Nine strictly correlated electrons in a dome-shaped dot with a Gaussian core

In the continuous plane, nine electrons have a density ρ that is the sum of a part ∝ exp(−r²), holding 1, and a part ∝ √(1 − r²/36) for r < 6, holding 8. Pairs at distance d repel with w = 1/d − 1/√(d² + 4). V is the least mean repulsion of any plan, a joint distribution of the 9 positions with density ρ.

Bounds on V are rounded outwards (lower ones down, upper ones up), and percentages come from the printed numbers unless stated otherwise.

A first bound uses only ∫r²ρ = 1·1 + 8·14.4 = 116.2. As Σ_{i<j} d² = 9Σ|r_i|² − |Σr_i|², the mean d² of the 36 pairs is at most (1/4)·116.2 = 29.05, and since w is falling and convex in d², V is at least 36 times w at that d²: V ≥ 0.41.

Upper bounds. The mean number N(r) within r is 1, 2, … at r = 1.03, 1.79, 2.51, 3.11, 3.65, 4.16, 4.66, 5.20. Cut ρ into 1800 thin annuli of equal weight, deal them into 200 equally likely configurations, optimize each one's angles and rotate it at random. Placing electrons at N(r) = t, 1 + t, 2 + t, … for 0 < t < 1 gives V ≤ 1.07606, the zigzag t, 2 − t, 2 + t, 4 − t, 4 + t, … gives 1.03948, and annealing the deal gives 1.03256 (7 s).

Lower bounds. Suppose w ≥ g = u(r) + u(r′) + Σ_{l≤L} K_l(r, r′) cos lθ at all radii and mutual angles θ, where each kernel K_l is positive semidefinite. Summed over all pairs and self-pairs, its term is a sum of squared multipole moments, which average at least those of ρ (zero for l > 0). So V ≥ 8∫ρu + ½∬ρρK₀ − ½Σ∫ρK_l(r, r). A semidefinite program finds g in 18 radial splines, and interval arithmetic checks it everywhere, lowering it slightly where needed. Gaps to the best plan are relative to its repulsion:
L | unknowns | V ≥ | gap | time | g at r = r′ = 3.4
0 | 171 | 0.53914 | 48% | 5 s | 0.00598
1 | 342 | 0.84553 | 18% | 5 s | 0.01517 + 0.01398 cos θ
2 | 513 | 0.96866 | 6.2% | 6 s | 0.02615 + 0.03218 cos θ + 0.01201 cos 2θ
3 | 684 | 1.01869 | 1.3% | 8 s | 0.03544 + 0.04706 cos θ + 0.02244 cos 2θ + 0.00756 cos 3θ
4 | 855 | 1.02989 | 0.26% | 8 s | 0.04045 + 0.05472 cos θ + 0.02860 cos 2θ + 0.01160 cos 3θ + 0.00273 cos 4θ
6 | 1197 | 1.03071 | 0.18% | 10 s | 0.04144 + 0.05651 cos θ + 0.03003 cos 2θ + 0.01265 cos 3θ + 0.00337 cos 4θ + 0.00033 cos 5θ + 0.00004 cos 6θ
8 | 1539 | 1.03075 | 0.18% | 15 s | 0.04144 + 0.05629 cos θ + 0.03001 cos 2θ + 0.01260 cos 3θ + 0.00338 cos 4θ + 0.00037 cos 5θ + 0.00005 cos 6θ + 0.00007 cos 7θ + 0.00001 cos 8θ

So 1.03075 ≤ V ≤ 1.03256. What follows is uncertified. In the best plan, multipole fluctuations account for 11% of the unrounded gap (l = 0), 11% (l = 1), 4% (l = 2), 7% (l = 3), 2% (l = 4), 6% (l = 5) and 2% (l = 7). The rest is any other l, w − g on the plan's pairs, and discretization.

The bound's derivative approximates the Kantorovich potential v = δV/δρ; a trap −v would balance the repulsion. The last three columns are averages over the best plan, for an electron at r and for the count within r:
r | N(r) | ρ | v − v(5.7) | outward force | distance to nearest neighbour | count's variance
0.4 | 0.20 | 0.38 | 0.627 | 0.11 | 2.1 | 0.16
0.74 | 0.60 | 0.29 | 0.578 | 0.17 | 2.0 | 0.24
1.4 | 1.50 | 0.15 | 0.453 | 0.20 | 2.0 | 0.25
2 | 2.28 | 0.11 | 0.346 | 0.16 | 2.3 | 0.39
2.6 | 3.14 | 0.096 | 0.258 | 0.13 | 2.5 | 0.22
3.1 | 3.98 | 0.091 | 0.196 | 0.12 | 2.9 | 0.53
3.6 | 4.90 | 0.085 | 0.143 | 0.10 | 3.1 | 0.27
4.1 | 5.89 | 0.077 | 0.0978 | 0.081 | 3.3 | 0.14
4.5 | 6.68 | 0.070 | 0.0676 | 0.069 | 3.4 | 0.78
4.9 | 7.46 | 0.061 | 0.0415 | 0.059 | 3.6 | 0.66
5.4 | 8.34 | 0.046 | 0.0142 | 0.050 | 3.6 | 0.22
5.7 | 8.76 | 0.033 | 0 | 0.046 | 3.8 | 0.18

How closely the rounded series for g follow w at r = r′ = 3.4 (rounded and not yet lowered, they can slightly exceed it):
θ | w | L = 1 | L = 2 | L = 4 | L = 8
15° | 0.66964 | 0.02867 | 0.06763 | 0.12764 | 0.13247
30° | 0.19283 | 0.02728 | 0.06002 | 0.10077 | 0.10307
45° | 0.07959 | 0.02506 | 0.04890 | 0.06821 | 0.06875
60° | 0.04061 | 0.02216 | 0.03624 | 0.04055 | 0.04056
75° | 0.02406 | 0.01879 | 0.02408 | 0.02301 | 0.02308
90° | 0.01595 | 0.01517 | 0.01414 | 0.01458 | 0.01477
105° | 0.01156 | 0.01155 | 0.00742 | 0.01109 | 0.01119
120° | 0.00902 | 0.00818 | 0.00406 | 0.00903 | 0.00903
150° | 0.00660 | 0.00306 | 0.00429 | 0.00600 | 0.00633
180° | 0.00598 | 0.00119 | 0.00598 | 0.00546 | 0.00556

Each program's dual is a relaxed pair distribution. In any plan 9 + 2⟨Σ_{i<j} cos lθ⟩ is a mean square, but these distributions need to keep it nonnegative only for l ≤ L:
l | L = 1 | L = 2 | L = 4 | L = 8 | plan
1 | 0.8 | 0.1 | 0.1 | 0.1 | 0.2
2 | −57 | 2.4 | 1.0 | 0.8 | 0.7
3 | 29 | −44 | 4 | 4 | 4
4 | 64 | 37 | 2.2 | 2.2 | 2.7
5 | −21 | 7 | −5 | 1.2 | 0.6
6 | −31 | 39 | 40 | 33 | 32

Some of the plan's configurations, as radii and angles from the outermost, with their repulsion before rounding:
5.2 at 0°, 5.2 at 94°, 4.8 at 190°, 4.8 at 265°, 2.7 at 47°, 2.5 at 138°, 2.5 at 317°, 1.8 at 227°, 0.28 at 49°: repulsion 0.978
5.7 at 0°, 5.0 at 139°, 4.7 at 76°, 3.6 at 251°, 3.2 at 311°, 2.8 at 191°, 2.3 at 24°, 1.5 at 113°, 0.50 at 274°: repulsion 1.03
5.9 at 0°, 4.6 at 136°, 4.4 at 75°, 3.9 at 249°, 3.4 at 309°, 2.8 at 191°, 2.3 at 20°, 1.3 at 110°, 0.66 at 276°: repulsion 1.03
5.3 at 0°, 4.8 at 125°, 4.1 at 64°, 4.1 at 242°, 3.5 at 302°, 3.3 at 183°, 1.7 at 9°, 1.4 at 112°, 0.81 at 249°: repulsion 1.06
5.5 at 0°, 4.4 at 123°, 4.3 at 239°, 3.9 at 63°, 3.7 at 300°, 3.1 at 181°, 1.9 at 3°, 1.1 at 108°, 0.96 at 254°: repulsion 1.06